Band minimum with Rashba spin–orbit coupling, in a rectangular lattice with plane group p2mm

A spin-½ particle in the infinite plane has H = p² + 0.5 p₁σy − 0.5 p₂σx + V, where p₁ and p₂ are the components of −i∇ along ∇x and across it (on the side of ∇y), and

V = −C₁ + C₂
C₁ = cos x
C₂ = cos 2x cos y

The coordinates are the phases bᵢ·r of the cell's reciprocal basis, so ∇² = ∂x² + 2∂y², with energies in units of ħ²b₁²/2m. Reciprocal vectors G = (h, j) have integer entries, and |G|² = h² + 2j². Bound its least energy E₁ over all Bloch vectors.

Bounds are rounded outwards (lower ones down, upper ones up), and squared distances are rounded up. Percentages come from the printed numbers.

Term by term, V ≥ v = −(1×1 + 1×1) = −2. First bound E₀, the least energy of p² + V, whose eigenfunction is positive and so fully symmetric.

function | t = p² | mean square
f₁ = 1 | 0 | 1
f₂ = cos x | 1 | 1/2
f₃ = cos x cos y | 3 | 1/4
f₄ = cos 2x | 4 | 1/2
f₅ = cos 2x cos y | 6 | 1/4
f₆ = cos 3x cos y | 11 | 1/4

C₁f₁ = f₂
C₂f₁ = f₅
Vf₁ = −f₂ + f₅
C₁f₂ = (1/2) f₁ + (1/2) f₄
C₂f₂ = (1/2) f₃ + (1/2) f₆
Vf₂ = −0.5 f₁ + 0.5 f₃ − 0.5 f₄ + 0.5 f₆

Orthogonal to f₁ and f₂, p² + V ≥ t + v ≥ 2 − 2 = 0. So E = −0.455 is a lower bound if the Schur complement of p² + V − E on f₁ and f₂ is nonnegative. Each other function lowers that by at most the product of its couplings over t + v − E, which leaves [[a, b], [b, c]], with
a = 0.455 − 0.25/4.455 ≥ 0.3988
c = 0.7275 − 0.0625/1.455 − 0.125/2.455 − 0.0625/9.455 ≥ 0.627
b = −0.5
As a > 0 and ac ≥ b², E₀ ≥ −0.455. From above, f₁ + u f₂ has energy (−u + 0.5 u²)/(1 + 0.5 u²), and u = 0.73 gives E₀ ≤ −0.366. More functions give −0.4269 ≤ E₀ ≤ −0.4268.

Without V the least energy is min [p² − 0.5 |p|] = −0.0625, so E₁ ≥ −2.063. Multiplying the minimizing spinor plane wave by that eigenfunction gives E₁ ≤ E₀ − 0.0625 ≤ −0.489. Completing squares, H = (p₁ + 0.25σy)² + (p₂ − 0.25σx)² − 0.125 + V. A gauge field, even a matrix one, can't bring the kinetic energy below that of the spinor's modulus, so this diamagnetic inequality gives E₁ ≥ E₀ − 0.125 ≥ −0.552. Or give a share s of p² to the spin terms and the rest to V, and add the two parts' least energies. These rows include the best of s = 0.1, 0.2, …, 0.9:

s | spin part ≥ | lattice part ≥ | E₁ ≥
0.2 | −0.313 | −0.494 | −0.807
0.4 | −0.157 | −0.586 | −0.743
0.6 | −0.105 | −0.728 | −0.833

V's symmetries, with the spin turned to match, and time reversal leave 1/4 of the zone, a quadrilateral with corners Γ = (0, 0), X = (1/2, 0), Y = (0, 1/2) and S = (1/2, 1/2). Keep 130 spinor waves, and use H ≥ p² − 0.5 |p| − 2 on the rest, with |p| ≥ |G| − max |k|, in a Schur complement at energy 0.8, to get a lower matrix. Cut the domain into cells, and let μ be the lower matrix's least eigenvalue at k, which is at most the lowest band there. For any point c, μ − |k − c|² is concave in k, so its least value at the corners bounds the whole cell. With rounded entries, eight triangles give E₁ ≥ −0.549:

corners | μ there | c | squared distance to c | least difference
Γ, (0, 1/4), (1/8, 1/8) | −0.478, −0.518, −0.527 | (0.05, 0.17) | 0.061, 0.016, 0.010 | −0.539
Γ, (1/4, 0), (1/4, 1/4) | −0.478, −0.492, −0.514 | (0.15, 0.15) | 0.068, 0.055, 0.030 | −0.547
(0, 1/4), Y, (1/4, 1/4) | −0.518, −0.322, −0.514 | (0.12, 0.25) | 0.015, 0.140, 0.017 | −0.533
(1/8, 1/8), (0, 1/4), (1/4, 1/4) | −0.527, −0.518, −0.514 | (0.12, 0.2) | 0.012, 0.020, 0.022 | −0.539
(1/4, 0), X, (1/4, 1/4) | −0.492, −0.478, −0.514 | (0.35, 0.15) | 0.055, 0.068, 0.030 | −0.547
(1/4, 1/4), Y, S | −0.514, −0.322, −0.310 | (1/4, 1/4) | 0, 0.188, 0.188 | −0.514
(1/4, 1/4), X, (1/2, 1/4) | −0.514, −0.478, −0.509 | (0.36, 0.16) | 0.029, 0.071, 0.036 | −0.549
(1/4, 1/4), (1/2, 1/4), S | −0.514, −0.509, −0.310 | (0.36, 0.25) | 0.013, 0.020, 0.145 | −0.529

Ritz's value at about (0, 0.167), found by the bisection below, gives E₁ ≤ −0.530356. The slack is the distance to the best upper bound, as a share of E₀ − E₁ ≈ 0.104. Now bisect the worst cell repeatedly, each half keeping its parent's bound if that is better. Here the corner values and distances aren't rounded.

method | E₁ ≥ | slack | time
diamagnetic | −0.552 | 21% | –
sharing, s = 0.4 | −0.743 | 204% | –
two triangles | −0.596 | 63% | 27 ms
eight triangles | −0.545 | 14% | 0.2 s
30 triangles | −0.53107 | 0.69% | 0.7 s
120 triangles | −0.530359 | 0.0029% | 2.9 s

So −0.530359 ≤ E₁ ≤ −0.530356. At Γ the band is at least −0.478, so the minimum isn't there. The spin terms gain between 1.65 and 1.66 times what they do without V. At other couplings:

spin–orbit terms times | E₀ − E₁ | without V | a near-best k
0.5 | [0.026, 0.027] | 0.016 | (0, 0.09)
1 | [0.103, 0.104] | 0.063 | (0, 0.17)
1.5 | [0.228, 0.229] | 0.141 | (0.49, 0.23)